Positive kernels for the spin-½ chain with XX couplings 1/r² and a transverse field

Each site n ∈ ℤ has a spin Sₙ of length ½ (ħ = 1), and

H = Σₙ Σᵣ J(r) (SˣₙSˣₙ₊ᵣ + SʸₙSʸₙ₊ᵣ) + Σₙ [−0.25 Sᶻₙ],

with J(r) = 1/r² for every r ≥ 1. Bound the ground-state energy per site, e, with no cut-off on the range.

Bounds are rounded outwards (lower ones down, upper ones up), and each term of a lower bound, such as the self-energy, is rounded down. Gaps and percentages come from the printed numbers.

For a block of ℓ adjacent spins with total spin T, let Q(ℓ) = (Tˣ)² + (Tʸ)² ≥ 0. Summed over positions, it holds each pair at distance r < ℓ with weight 2(ℓ − r), and each [(Sˣₙ)² + (Sʸₙ)²] with weight ℓ. Since J = 1, 1/4, 1/9, 1/16, 1/25, 1/36, … is convex, the numbers a(ℓ) = [J(ℓ − 1) − 2J(ℓ) + J(ℓ + 1)]/2 are positive: a(4) = 47/3600, a(5) = 37/7200, a(6) ≈ 0.00243, a(7) ≈ 0.00129, …. Per site, the sum of a(ℓ)Q(ℓ) over ℓ ≥ 4 is ½G(0) [(Sˣₙ)² + (Sʸₙ)²] + Σᵣ G(r) [SˣₙSˣₙ₊ᵣ + SʸₙSʸₙ₊ᵣ], where G equals J for r ≥ 3 and continues inwards along a straight line, G(2) = 23/144, G(1) = 5/24 and G(0) = 37/144. G is called a positive kernel because this operator is nonnegative. Odd blocks have half-integer spin and Q ≥ 1/2, so it is even at least (1/2)[a(5) + a(7) + …] ≥ 0.0036.

Taking that operator out of H leaves J − G = 19/24 at r = 1 and 13/144 at r = 2, the short-range terms, and the self-energy −(37/288) [(Sˣₙ)² + (Sʸₙ)²] = −37/576. Apart from that constant, this is the sum of the translates of

K = (19/48) (Sˣ₁Sˣ₂ + Sʸ₁Sʸ₂ + Sˣ₂Sˣ₃ + Sʸ₂Sʸ₃) + (13/144) (Sˣ₁Sˣ₃ + Sʸ₁Sʸ₃) − (1/12) (Sᶻ₁ + Sᶻ₂ + Sᶻ₃),

and so at least K's lowest level per site. The sectors of K begin at 0.125 for total Sᶻ = −3/2 (1 state), −0.217 for −½ (3), −0.299902 for ½ (3) and −0.125 for 3/2 (1). So e ≥ −0.3 − 0.0643 + 0.0036 = −0.3607.

A matrix-product state of bond dimension 24, with blocks of over 49 spins bounded piecewise by Cauchy–Schwarz, gives e ≤ −0.2923. It has ⟨Q(4)⟩ = 0.58, ⟨Q(5)⟩ = 0.77, ⟨Q(6)⟩ = 0.76, ⟨Q(7)⟩ = 0.93 and ⟨Q(12)⟩ = 1.30. Its Σ a(ℓ)[⟨Q(ℓ)⟩ − min Q(ℓ)] over 4 ≤ ℓ ≤ 49 is 0.014, which is 20% of the gap from −0.2923 down to −0.3607.

Using only blocks with ℓ ≥ 6 gives G(0), …, G(4) ≈ 0.1011, 0.0889, 0.0767, 0.0644, 0.0522, so J − G ≈ 0.9111, 0.1733, 0.0467, 0.0103. Sharing each remaining term unevenly among its copies on five spins gives

K = 0.19 (Sˣ₁Sˣ₂ + Sʸ₁Sʸ₂) + 0.26555 (Sˣ₂Sˣ₃ + Sʸ₂Sʸ₃) + 0.26555 (Sˣ₃Sˣ₄ + Sʸ₃Sʸ₄) + 0.19 (Sˣ₄Sˣ₅ + Sʸ₄Sʸ₅) + 0.11 (Sˣ₁Sˣ₃ + Sʸ₁Sʸ₃) − 0.0467 (Sˣ₂Sˣ₄ + Sʸ₂Sʸ₄) + 0.11 (Sˣ₃Sˣ₅ + Sʸ₃Sʸ₅) + 0.02335 (Sˣ₁Sˣ₄ + Sʸ₁Sʸ₄) + 0.02335 (Sˣ₂Sˣ₅ + Sʸ₂Sʸ₅) + 0.0103 (Sˣ₁Sˣ₅ + Sʸ₁Sʸ₅) − 0.01 Sᶻ₁ − 0.09 Sᶻ₂ − 0.05 Sᶻ₃ − 0.09 Sᶻ₄ − 0.01 Sᶻ₅.

The lowest sectors of K begin at −0.151 for total Sᶻ = −3/2, −0.285 for −½, −0.2885 for ½ and −0.258 for 3/2. So e ≥ −0.2885 − 0.0253 (self-energy) + 0.0011 (odd blocks) − 0.0001 (rounding of the couplings) = −0.3128.

Below, couplings that fit in a cluster are bounded by minimizing over density matrices with equal left and right marginals. The longer ones are each set to their least value, −0.5 J(r), or absorbed in a kernel that equals J at those distances. It is the straight line, or an optimized one that may hold any squares of weighted sums of 25 adjacent spins and reweight the odd blocks. A gap is the distance to −0.2923 as a fraction of |e| ≈ 0.2923.

spins | ΣJ beyond the cluster | bond by bond | gap | straight line | gap | optimized | gap | its time
3 | 0.39 | −0.504 | 72% | −0.337 | 15% | −0.333 | 14% | 0.08 s
4 | 0.28 | −0.478 | 64% | −0.319 | 9.1% | −0.319 | 9.1% | 0.1 s
5 | 0.22 | −0.411 | 41% | −0.3124 | 6.9% | −0.311 | 6.4% | 0.1 s
6 | 0.18 | −0.398 | 36% | −0.305 | 4.3% | −0.304 | 4.0% | 0.1 s
7 | 0.15 | −0.374 | 28% | −0.304 | 4.0% | −0.303 | 3.7% | 0.3 s
8 | 0.13 | −0.367 | 26% | −0.2996 | 2.5% | −0.2992 | 2.4% | 4 s

Altogether −0.2992 ≤ e ≤ −0.2923. The lower bound comes from the table's optimized entry for eight spins, by a separate certificate that is not printed. On eight spins the optimized kernel leaves a gap of 0.0069, 11 times smaller than the 0.0747 from bounding far bonds one by one. The kernels there, and the uncertified means of SˣₙSˣₙ₊ᵣ + SʸₙSʸₙ₊ᵣ, are:

r | J | straight-line G | optimized G | mean with the optimized G | in the trial state
0 | – | 0.042 | 0.028 | – | –
1 | 1.0 | 0.039 | 0.025 | −0.315 | −0.307
2 | 0.25 | 0.035 | 0.021 | 0.183 | 0.174
3 | 0.11 | 0.032 | 0.018 | −0.157 | −0.139
4 | 0.063 | 0.029 | 0.017 | 0.144 | 0.117
5 | 0.040 | 0.025 | 0.016 | −0.141 | −0.101
6 | 0.028 | 0.022 | 0.016 | 0.160 | 0.092
7 | 0.020 | 0.019 | 0.017 | −0.176 | −0.082